Two spin-½ fermions in a lattice of four wells, in one dimension

Two spin-½ fermions (ħ = m = 1) move in the continuum between hard walls at x = ±8, in the potential v(x) = 0.25 cos(πx/2). They have the Rydberg-dressed repulsion w(r) = 2/[1 + (r/2)⁶]. E is the lowest singlet, and E′ the lowest triplet.

Bounds, including those on one-particle levels, are rounded outwards (lower ones down, upper ones up). Gaps come from the printed numbers.

The lowest one-particle levels are:
orbital | free wavenumber | energy to first order in v | certified at least
1 | (1/16)π | 0.0193 + 0 | −0.0072
2 | (1/8)π | 0.0771 + 0 | 0.0445
3 | (3/16)π | 0.1735 + 0 | 0.1223
4 | (1/4)π | 0.3084 − 0.1250 | 0.1774
5 | (5/16)π | 0.4819 + 0 | 0.5201
Dropping w gives E ≥ −2 × 0.0072 = −0.0144.

A preliminary trial state gives E ≤ 0.07. Bazley's inequality w ≥ P[P(w + c)⁻¹P]⁻¹P − c holds for any projection P and shift c > 0. If P keeps the orbital products with energy under the cutoff 0.07 + c, all others stay at or above 0.07, and a finite matrix gives the bound. For the orbitals (1,1) alone, ⟨w⟩ ≈ 0.750 would become 1/15.80 − 0.02 ≈ 0.043 at c = 0.02. The cutoff 0.09 keeps (1,1), (1,2) and (2,2), where 1/(w + 0.02) ≈ [[15.798, 0, −12.674], [0, 10.429, 0], [−12.674, 0, 25.040]]. From unrounded entries and orbital energies, H becomes [[0.072, 0, 0.054], [0, 0.113, 0], [0.054, 0, 0.136]], which gives 0.041. The best trial state's main configurations in the first eight orbitals have these uncertified weights.
orbitals | energy | in that matrix's lowest state | in the best trial state
(1,1) | −2 × 0.0072 = −0.0144 | 0.7557 | 0.4184
(2,2) | 2 × 0.0445 = 0.0890 | 0.2443 | 0.3658
(1,3) | −0.0072 + 0.1223 = 0.1151 | left out | 0.2091
(3,3) | 2 × 0.1223 = 0.2446 | left out | 0.0034
(1,5) | −0.0072 + 0.5201 = 0.5129 | left out | 0.0013
(3,5) | 0.1223 + 0.5201 = 0.6424 | left out | 0.0006
(2,4) | 0.0445 + 0.1774 = 0.2219 | left out | 0.0003
all others | – | under 0.0005 | 0.0011

Rayleigh–Ritz gives upper bounds, and gaps are relative to w's effect, 0.0797.
c | cutoff | states | lower | upper | gap | time
0.02 | 0.09 | 3 | 0.04 | 0.26 | 276% | 30 ms
0.2 | 0.27 | 8 | 0.0623 | 0.0694 | 8.9% | 20 ms
1 | 1.07 | 21 | 0.0649 | 0.0660 | 1.4% | 20 ms
3 | 3.07 | 61 | 0.06528 | 0.06542 | 0.18% | 30 ms
10 | 10.07 | 203 | 0.0653039 | 0.0653061 | 0.0028% | 50 ms
So 0.0653039 ≤ E ≤ 0.0653061. The trial state has ⟨w⟩ ≈ 0.0116 and largest natural occupations 1.1956, 0.7328, 0.0706, 0.0007.

The same method encloses the other state.
state | bound without w | main orbitals and weight | lower | upper | minus E
lowest triplet | 0.0373 | (1,2), 90% | 0.0653816 | 0.0653827 | [0.0000755, 0.0000788]

Other repulsions give:
w | E | E′ − E
0.2/[1 + (r/2)⁶] | [0.02939, 0.02940] | [0.01467, 0.01469]
0.5/[1 + (r/2)⁶] | [0.04713, 0.04714] | [0.00364, 0.00366]
1/[1 + (r/2)⁶] | [0.05697, 0.05698] | [0.00072, 0.00075]
3/[1 + (r/2)⁶] | [0.06997, 0.06998] | [0.00001, 0.00003]